Casimir bounds for Mn₅ as a trigonal bipyramid without equatorial bonds

Sites 1, 2, 3 are Mn³⁺ (s = 2); sites 4, 5 are Mn⁴⁺ (s = 3/2). H = Σ J Sᵢ·Sⱼ over 6 bonds (model values, cm⁻¹):
J = 30 on 1–4, 1–5, 3–4, 3–5
J = 20 on 2–4, 2–5
Bound E₀, the lowest of its 2000 energies, by splitting H into solvable pieces.

Bounds are rounded outwards (lower ones down, upper ones up). Gaps, the slack and its shares come from the printed numbers.

If H is a sum of pieces, E₀ is at least the sum of their lowest eigenvalues. S(A) sums the spins on the sites A, so S(A)² = Σ s(s+1) + 2Σ Sᵢ·Sⱼ. Two such spins of sizes a and b, coupled to c (written a ⊗ b → c), have S(A)·S(B) = [c(c+1) − a(a+1) − b(b+1)]/2. Images are under the 4 symmetries generated by (4 5) and (1 3).

Minimizing each bond, E₀ ≥ −4×30×(3/2)×(2 + 1) − 2×20×(3/2)×(2 + 1) = −720. That would need S₄·S(1,2,3) = −3×4.5 = −13.5, below its minimum −10.5.

A star is a site with some of its neighbours. A linear program shares the couplings among stars:
  20 S₄·S(1,2,3) ≥ −20×(3/2)×(6 + 1) = −210; likewise S₅·S(1,2,3)
  10 S₄·S(1,3) ≥ −10×(3/2)×(4 + 1) = −75; likewise S₅·S(1,3)
Pairs in several pieces get their full J: 20 + 10 = 30 on 1–4 (and pairs equivalent by symmetry). So E₀ ≥ −2×210 − 2×75 = −570. Bicliques such as S(4,5)·S(1,2,3) gain nothing.

Any state's mean energy bounds E₀ from above. A collinear state with 4, 5 down satisfies every bond and gives −4×90 − 2×60 = −480. In a coupled state Sᵢ acts as gᵢS(A) (projection theorem), with g = 1 at first. Joining A to B adds the energy K times the product S(A)·S(B), where K = Σ J gᵢgⱼ over the bonds between them:
  Align S(1,2,3) to 6: g = 1/3.
  Align S(4,5) to 3: g = 1/2.
  S(1,2,3) with S(4,5), 6 ⊗ 3 → 3: product (12 − 42 − 12)/2 = −21, K = 4×30×(1/3)×(1/2) + 2×20×(1/3)×(1/2) = 80/3, energy −560.
So E₀ ≤ −560, with S = 3.

method | certified E₀ | relative gap to −561.588
6 bonds | ≥ −720.00 | 28%
+ 11 stars | ≥ −570.00 | 1.5%
+ 4 bicliques | ≥ −570.00 | 1.5%
+ mixtures of S(A)², S(B)², S(A)·S(B) (<0.1 s) | ≥ −570.00 | 1.5%
SDP, ⟨O†O⟩ ≥ 0 for O linear in the spins (5 moments, <0.1 s) | ≥ −758.95 | 35%
SDP, O quadratic (27 moments, <0.1 s) | ≥ −561.660 | 0.013%
collinear | ≤ −480.00 | 15%
coupled | ≤ −560.00 | 0.28%
diagonalization (blocks ≤ 52, <0.1 s) | −561.589 to −561.588 | 0

Uncertified ⟨Sᵢ·Sⱼ⟩, averaged over images, in the ground state (coupled state in brackets): −3.57 (−3.50) on 1–4, −3.32 (−3.50) on 2–4. The last split's slack, −561.588 + 570 = 8.412, divides among its pieces by how far their means in that state (from unrounded correlations) exceed their minima:
piece | mean | minimum | share with images
10 S₄·S(1,3) | −71.44 | −75 | 85%
20 S₄·S(1,2,3) | −209.35 | −210 | 15%

Diagonalization finds S = 3 for the ground state. It puts other total spins, led by 2, above −494.79, so at least 66.798 cm⁻¹ higher.